Casimir bounds for a Heisenberg magnet on the infinite edge-decorated honeycomb lattice

Site i has spin sᵢ and spin vector Sᵢ (ħ = 1), for which its name also stands. Letters name the sites of a cell, subscripts give the cell's coordinates, and H is the sum of h over all translations. Enclose the ground-state energy per cell, e₀, for
  (a) h = a₀₀·c₀₀ + a₀₀·d₀₀ + a₀₀·f₀₀ + 2b₀₀·c₀₀ + 2b₀₀·d₁₀ + 2b₀₀·f₀₁, with all spins 3/2
  (b) h = 3a₀₀·c₀₀ + 3a₀₀·d₀₀ + 3a₀₀·f₀₀ + 5b₀₀·c₀₀ + 5b₀₀·d₁₀ + 5b₀₀·f₀₁, with all spins 3/2
  (c) h = a₀₀·c₀₀ + a₀₀·d₀₀ + a₀₀·f₀₀ + 2b₀₀·c₀₀ + 2b₀₀·d₁₀ + 2b₀₀·f₀₁, with spin 5/2 on sites a and b; 1/2 on sites c, d and f
  (d) h = 3a₀₀·c₀₀ + 3a₀₀·d₀₀ + 3a₀₀·f₀₀ + 5b₀₀·c₀₀ + 5b₀₀·d₁₀ + 5b₀₀·f₀₁, with spin 1 on sites a, c, d and f; 2 on site b

(a) Giving each term its own lowest eigenvalue, e₀ ≥ −135/4. Larger blocks can do better, and the addition of angular momenta solves some of them. Translates of a term count as the same term.

If the spins of two groups of sites add up to p ≥ q, the scalar product of their spin vectors is at least −q(p + 1). Allowing stars (a site with some of its neighbours), write h as the sum of the left sides in
  a₀₀·(c₀₀ + d₀₀ + f₀₀) ≥ −(3/2)·(11/2) = −33/4
  2b₀₀·(c₀₀ + d₁₀ + f₀₁) ≥ −2·(3/2)·(11/2) = −33/2
So e₀ ≥ −99/4 = −24.75.

For an upper bound, take the state, repeated in every cell, with
  c₀₀ + d₁₀ + f₀₁ (spin 9/2) and b₀₀ coupled to spin 3 up, with scalar product −33/4 and ⟨b₀₀ᶻ⟩ = −9/8, ⟨c₀₀ᶻ⟩ = ⟨d₁₀ᶻ⟩ = ⟨f₀₁ᶻ⟩ = 11/8
  a₀₀ᶻ = −3/2
In a group of sites at its largest spin p, Sᵢ acts as sᵢ/p times the group's spin, and an inner bond gives sᵢsⱼ. The moments follow from a rule: if spins p and q are coupled to total spin S with Sᶻ = S, the first has the mean z component [S(S+1) + p(p+1) − q(q+1)]/(2S + 2). A bond between separate factors of the state gives ⟨Sᵢᶻ⟩⟨Sⱼᶻ⟩. This gives ⟨h⟩ = (−3/2)·(11/8) + (−3/2)·(11/8) + (−3/2)·(11/8) + 2·(−11/4) + 2·(−11/4) + 2·(−11/4) = −363/16 = −22.6875.

Hence −24.75 ≤ e₀ ≤ −22.6875, a gap of 9.1% of the trial energy's depth below the spectrum's mean (at 0).

(b) Term by term, e₀ ≥ −90.

Allowing stars, write h as the sum of the left sides in
  3a₀₀·(c₀₀ + d₀₀ + f₀₀) ≥ −3·(3/2)·(11/2) = −99/4
  5b₀₀·(c₀₀ + d₁₀ + f₀₁) ≥ −5·(3/2)·(11/2) = −165/4
So e₀ ≥ −66.

For an upper bound, take the state, repeated in every cell, with
  c₀₀ + d₁₀ + f₀₁ (spin 9/2) and b₀₀ coupled to spin 3 down, with scalar product −33/4 and ⟨b₀₀ᶻ⟩ = 9/8, ⟨c₀₀ᶻ⟩ = ⟨d₁₀ᶻ⟩ = ⟨f₀₁ᶻ⟩ = −11/8
  a₀₀ᶻ = 3/2
This gives ⟨h⟩ = 3·(3/2)·(−11/8) + 3·(3/2)·(−11/8) + 3·(3/2)·(−11/8) + 5·(−11/4) + 5·(−11/4) + 5·(−11/4) = −957/16 = −59.8125.

Hence −66 ≤ e₀ ≤ −59.8125, a gap of 10% of the trial energy's depth below the spectrum's mean (at 0).

(c) Term by term, e₀ ≥ −63/4.

Allowing stars, write h as the sum of the left sides in
  b₀₀·(c₀₀ + d₁₀ + f₀₁) ≥ −(3/2)·(7/2) = −21/4
  c₀₀·(a₀₀ + b₀₀) ≥ −(1/2)·6 = −3
  d₁₀·(b₀₀ + a₁₀) ≥ −3
  f₀₁·(b₀₀ + a₀₁) ≥ −3
The shared terms add up: 1 + 1 = 2 for b₀₀·c₀₀, b₀₀·d₁₀, b₀₀·f₀₁. So e₀ ≥ −57/4 = −14.25.

For an upper bound, take the state, repeated in every cell, with
  b₀₀ and c₀₀ + d₁₀ + f₀₁ (spin 3/2) coupled to spin 1 up, with scalar product −21/4 and ⟨b₀₀ᶻ⟩ = 7/4, ⟨c₀₀ᶻ⟩ = ⟨d₁₀ᶻ⟩ = ⟨f₀₁ᶻ⟩ = −1/4
  a₀₀ᶻ = 5/2
This gives ⟨h⟩ = (5/2)·(−1/4) + (5/2)·(−1/4) + (5/2)·(−1/4) + 2·(−7/4) + 2·(−7/4) + 2·(−7/4) = −99/8 = −12.375.

Hence −14.25 ≤ e₀ ≤ −12.375, a gap of 15% of the trial energy's depth below the spectrum's mean (at 0).

(d) Term by term, e₀ ≥ −63.

Allowing stars, write h as the sum of the left sides in
  3a₀₀·(c₀₀ + d₀₀ + f₀₀) ≥ −3·1·4 = −12
  5b₀₀·(c₀₀ + d₁₀ + f₀₁) ≥ −5·2·4 = −40
So e₀ ≥ −52.

For an upper bound, take the state, repeated in every cell, with
  c₀₀ + d₁₀ + f₀₁ (spin 3) and b₀₀ coupled to spin 1 down, with scalar product −8 and ⟨b₀₀ᶻ⟩ = 1, ⟨c₀₀ᶻ⟩ = ⟨d₁₀ᶻ⟩ = ⟨f₀₁ᶻ⟩ = −2/3
  a₀₀ᶻ = 1
This gives ⟨h⟩ = 3·(−2/3) + 3·(−2/3) + 3·(−2/3) + 5·(−8/3) + 5·(−8/3) + 5·(−8/3) = −46.

Hence −52 ≤ e₀ ≤ −46, a gap of 13% of the trial energy's depth below the spectrum's mean (at 0).